Bounds on the magnetization of the extended Hubbard model of poly(vinylidene m-phenylene)

An infinite chain of C8H6 units is modelled by one π orbital on each of the sites A, B, C, D, E, F, G, L (carbon). Each cell's bonds, with the far end's cell offset in brackets, are of five types:
  α: A–B, with t = 2.6
  β: C–D, D–E, with t = 2.4
  γ: C–L, E–F, with t = 2.4
  δ: F–G, G–L, with t = 2.4
  ζ: A–C, E–A(1), with t = 2.2
Coordination numbers are 3 for A, C and E, 1 for B, and 2 for D, F, G and L.

  H = Σ_bonds [−t T_ij + V q_i q_j] + Σ_sites (U/2) q_i²,

with T_ij = Σ_σ (c†_iσ c_jσ + h.c.) and q_i = n_i − 1. Here V = 1 and U = 5. Energies are in eV. There is n = 1 electron per site. Let m be twice the total Sᶻ per site, and e(m) the lowest energy per site at that m. How large can m be in a ground state, with and without a field term −b m?

Bounds are rounded outwards (lower ones down, upper ones up), and the lines' intercepts down. Percentages come from the printed numbers, and the percentage of saturation is rounded up.

Lower bounds come from Anderson's argument. In a symmetry-averaged state equivalent terms have equal means, so one cell of H − 2bSᶻ has the same mean as any cluster operator h with the same total coefficient for each type of term. That mean is at least the lowest level of h over all particle numbers, or the sum of these if several clusters share h. The equivalent sites are C ~ E and F ~ L. The coefficients are optimized on the sites C0 D0 G0 L0 (I) and A0 B0 C0 L0 (II), and then on A0 B0 C0 D0 F0 G0 L0 and C0 D0 E0 F0 A1 B1 C1, there with T_ij and S_i·S_j allowed on further pairs (S_i the spin at i), in 13 s a point. Sites are named by position, so B1 is site B of cell 1. Upper bounds are from matrix-product states of bond dimension up to 56. The gap between the two is given relative to the energy 2.342 that the lowest trial state gains over uncorrelated sites, filled at random so as to minimize just the on-site terms. These have energy 0.

At m = 1/4, with sites numbered from 1 as listed, the coefficients on four sites, at b = 2.42, round to
  h on I = −4.8 T_12 − 3.55 T_14 − 4.8 T_34 + 2.67 q_1² + 2.5 q_2² + 5.01 q_4² + 2.5 q_3² + 2 q_1 q_2 + 1.49 q_1 q_4 + 2 q_3 q_4 − 6.39 Sᶻ_1 − 4.84 Sᶻ_2 − 9.8 Sᶻ_4 − 4.84 Sᶻ_3.
  h on II = −2.6 T_12 − 1.25 T_34 − 4.4 T_13 + 2.5 q_1² + 2.5 q_2² + 2.33 q_3² − 0.01 q_4² + q_1 q_2 + 0.51 q_3 q_4 + 2 q_1 q_3 − 4.84 Sᶻ_1 − 4.84 Sᶻ_2 − 3.29 Sᶻ_3 + 0.12 Sᶻ_4.
With 0, 1, 2, … electrons the lowest levels are about 18.17, 0.55, −10.67, −15.44, −16.930, −15.44, −10.67, 0.55, 18.17 on I; 10.83, −1.52, −6.98, −11.137, −11.141, −11.137, −6.98, −1.52, 10.83 on II. The proved minima give e ≥ [−16.9303 − 11.1408 + 2.42 × 2]/8 ≥ −2.904.

At m = 7/8, the coefficients on four sites, at b = 4.59, round to
  h on I = −4.8 T_12 − 4.5 T_14 − 4.8 T_34 + 2.06 q_1² + 2.5 q_2² + 5.32 q_4² + 2.5 q_3² + 2 q_1 q_2 − 0.02 q_1 q_4 + 2 q_3 q_4 − 11.13 Sᶻ_1 − 9.18 Sᶻ_2 − 17.57 Sᶻ_4 − 9.18 Sᶻ_3.
  h on II = −2.6 T_12 − 0.3 T_34 − 4.4 T_13 + 2.5 q_1² + 2.5 q_2² + 2.94 q_3² − 0.32 q_4² + q_1 q_2 + 2.02 q_3 q_4 + 2 q_1 q_3 − 9.18 Sᶻ_1 − 9.18 Sᶻ_2 − 7.23 Sᶻ_3 − 0.79 Sᶻ_4.
The levels are about 16.36, −4.06, −17.03, −22.21, −23.532, −22.21, −17.03, −4.06, 16.36 on I; 12.64, −2.58, −10.66, −13.191, −13.190, −13.191, −10.66, −2.58, 12.64 on II. The proved minima give e ≥ [−23.5316 − 13.1912 + 4.59 × 7]/8 ≥ −0.575. A separate certificate, not shown, has less rounded coefficients, and its own minima over all particle numbers give −0.574.

The table's other lower bounds, including all those on 7 sites, come from separate certificates that are not shown. Unless stated otherwise, what follows uses the better lower bound in each row. Full polarization is m = 1. Each certificate holds at every m, as a line of slope b below e(m).
m | lower bound, 4 sites | lower bound, 7 sites | upper bound | gap | the better bound's line
0 | −3.194 | −2.380 | −2.342 | 1.6% | −2.38
1/4 | −2.904 | −2.247 | −2.041 | 8.8% | −2.582 + 1.339m
1/2 | −2.293 | −1.745 | −1.577 | 7.2% | −2.989 + 2.488m
5/8 | −1.722 | −1.409 | −1.279 | 5.6% | −3.274 + 2.983m
3/4 | −1.148 | −0.993 | −0.909 | 3.6% | −3.732 + 3.652m
7/8 | −0.574 | −0.498 | −0.468 | 1.3% | −3.983 + 3.982m
The fully polarized state is a single product state, with e(1) = 0 exactly.

Without a field, no line may lie above a trial energy at the ground state's m. Here the state with m = 0 reaches −2.342, so m ≤ (−2.342 + 2.582)/1.339 ≤ 0.18. That is 18% of saturation at most. By convexity and spin reversal e(0) is the minimum, so full polarization costs at least 0.000 + 2.342 = 2.342 and at most 0.000 + 2.380 = 2.38 eV per site. To beat the state with m = 7/8, saturation needs b ≥ (0.000 + 0.468)/0.125 ≥ 3.744.

In a field, m minimizes e − bm. A line a + sm and a trial value Φ of e − bm then require a + (s − b)m ≤ Φ.
  At b = 0.8 the state with m = 0 reaches −2.342, so m ≤ (−2.342 + 2.989)/(2.488 − 0.8) ≤ 0.39.
  At b = 1.6 the state with m = 1/4 reaches −2.441, so m ≥ (−2.441 + 2.380)/(0 − 1.6) ≥ 0.03 and m ≤ (−2.441 + 3.274)/(2.983 − 1.6) ≤ 0.61.
  At b = 2.4 the state with m = 5/8 reaches −2.779, so m ≥ (−2.779 + 2.582)/(1.339 − 2.4) ≥ 0.18 and m ≤ (−2.779 + 3.983)/(3.982 − 2.4) ≤ 0.77.
  At b = 3.2 the state with m = 3/4 reaches −3.309, so m ≥ (−3.309 + 2.989)/(2.488 − 3.2) ≥ 0.44 and m ≤ (−3.309 + 3.983)/(3.982 − 3.2) ≤ 0.87.

Convexity also brackets the field that holds a given m between chords:
  m = 1/4: b ≥ (−2.247 + 2.342)/0.25 ≥ 0.38 and b ≤ (−1.279 + 2.247)/0.375 ≤ 2.59
  m = 1/2: b ≥ (−1.745 + 2.342)/0.5 ≥ 1.19 and b ≤ (−0.909 + 1.745)/0.25 ≤ 3.35
  m = 5/8: b ≥ (−1.409 + 2.041)/0.375 ≥ 1.68 and b ≤ (0.000 + 1.409)/0.375 ≤ 3.76
  m = 3/4: b ≥ (−0.993 + 1.577)/0.25 ≥ 2.33 and b ≤ (0.000 + 0.993)/0.25 ≤ 3.98
  m = 7/8: b ≥ (−0.498 + 0.909)/0.125 ≥ 3.28 and b ≤ (0.000 + 0.498)/0.125 ≤ 3.99